Ground state of 6 logarithmic charges on the interval (−1, 2) beside 3 fixed charges

6 classical unit charges move on the interval (−1, 2), with the pair energy −ln|x − x′|. Each also has the energy U(x) = −3 ln|x + 1| − 3 ln|x| − (3/2) ln|x − 2|, from a charge 3 fixed at −1, a charge 3 fixed at 0 and a charge 3/2 fixed at 2. Find the lowest energy E₀, and how many charges lie on each side of 0.

Bounds, including the cost of any other n, are rounded outwards (lower ones down, upper ones up). Gaps come from the printed bounds.

With the order fixed, and the number n of charges left of 0, every term is convex, so the energy lies above its tangent plane and a stationary point is that sector's minimum. Following Stieltjes, let y = Π(x − x_i). The force on x_i from the other mobile charges is y″/(2y′), and must equal U′ = −3/(x + 1) − 3/x − (3/2)/(x − 2). So (x³ − x² − 2x)y″ + (15x² − 15x − 12)y′ vanishes at all 6 zeros of y, and is a multiple of y. The leading power fixes the factor as 120x + λ, with λ still free.

Moving 120xy to the left leaves a tridiagonal eigenvalue problem for λ:
1 ↦ −120x
x ↦ −105x² − 15x − 12
x² ↦ −88x³ − 32x² − 28x
x³ ↦ −69x⁴ − 51x³ − 48x²
x⁴ ↦ −48x⁵ − 72x⁴ − 72x³
x⁵ ↦ −25x⁶ − 95x⁵ − 100x⁴
x⁶ ↦ −120x⁶ − 132x⁵
The leading minors of λ minus this matrix, by the three-term recursion, are
λ
λ² + 15λ − 1440
λ³ + 47λ² − 3900λ − 46080
λ⁴ + 98λ³ − 5727λ² − 308340λ + 3732480
λ⁵ + 170λ⁴ − 3639λ³ − 954180λ² + 907200λ + 497664000
λ⁶ + 265λ⁵ + 7711λ⁴ − 1770285λ³ − 62250300λ² + 2063880000λ + 29362176000
λ⁷ + 385λ⁶ + 36211λ⁵ − 1405965λ⁴ − 262675800λ³ − 2257362000λ² + 274034016000λ + 1881169920000

The last has 7 real roots. Each gives a y with a different n, as isolating its zeros in interval arithmetic shows, so every sector is covered. Σx and E use the unrounded zeros.
λ | Σx | zeros | n | E, at least
−196.568 | −3.063 | −0.858, −0.732, −0.589, −0.438, −0.291, −0.156 | 6 | 41.0739
−142.414 | −0.897 | −0.836, −0.689, −0.526, −0.357, −0.196, 1.708 | 5 | 23.6830
−92.973 | 1.081 | −0.807, −0.636, −0.446, −0.253, 1.43, 1.793 | 4 | 10.8431
−47.967 | 2.881 | −0.769, −0.564, −0.336, 1.157, 1.558, 1.834 | 3 | 2.0690
−6.772 | 4.529 | −0.715, −0.457, 0.903, 1.309, 1.629, 1.86 | 2 | −2.9761
31.863 | 6.075 | −0.627, 0.68, 1.066, 1.402, 1.676, 1.877 | 1 | −4.484880
69.831 | 7.593 | 0.502, 0.846, 1.174, 1.468, 1.712, 1.89 | 0 | −2.4238
Each sector attains its E, so −4.484880 ≤ E₀ ≤ −4.484879, with n = 1. Any other n costs at least 1.5 more. For n = 1, y ≈ x⁶ − 6.075x⁵ + 13.30x⁴ − 11.22x³ − 0.3174x² + 5.324x − 2.005.

Cluster bounds, for comparison. Averaging over all subsets of m charges, E is 30/(m(m − 1)) times the mean energy of a subset in the weaker field tU, with t = (m − 1)/5. The same equation gives a subset's minimum. The last column is the gap per pair, relative to the unit coupling.
m | t | best positions | minimum | factor | lower bound | gap
2 | 1/5 | −0.609, 1.702 | −0.81666 | 15 | −12.250 | 52%
3 | 2/5 | −0.619, 1.133, 1.8 | −1.83177 | 5 | −9.159 | 31%
4 | 3/5 | −0.623, 0.89, 1.453, 1.841 | −2.83285 | 5/2 | −7.083 | 17%
5 | 4/5 | −0.626, 0.76, 1.221, 1.597, 1.863 | −3.73151 | 3/2 | −5.598 | 7.4%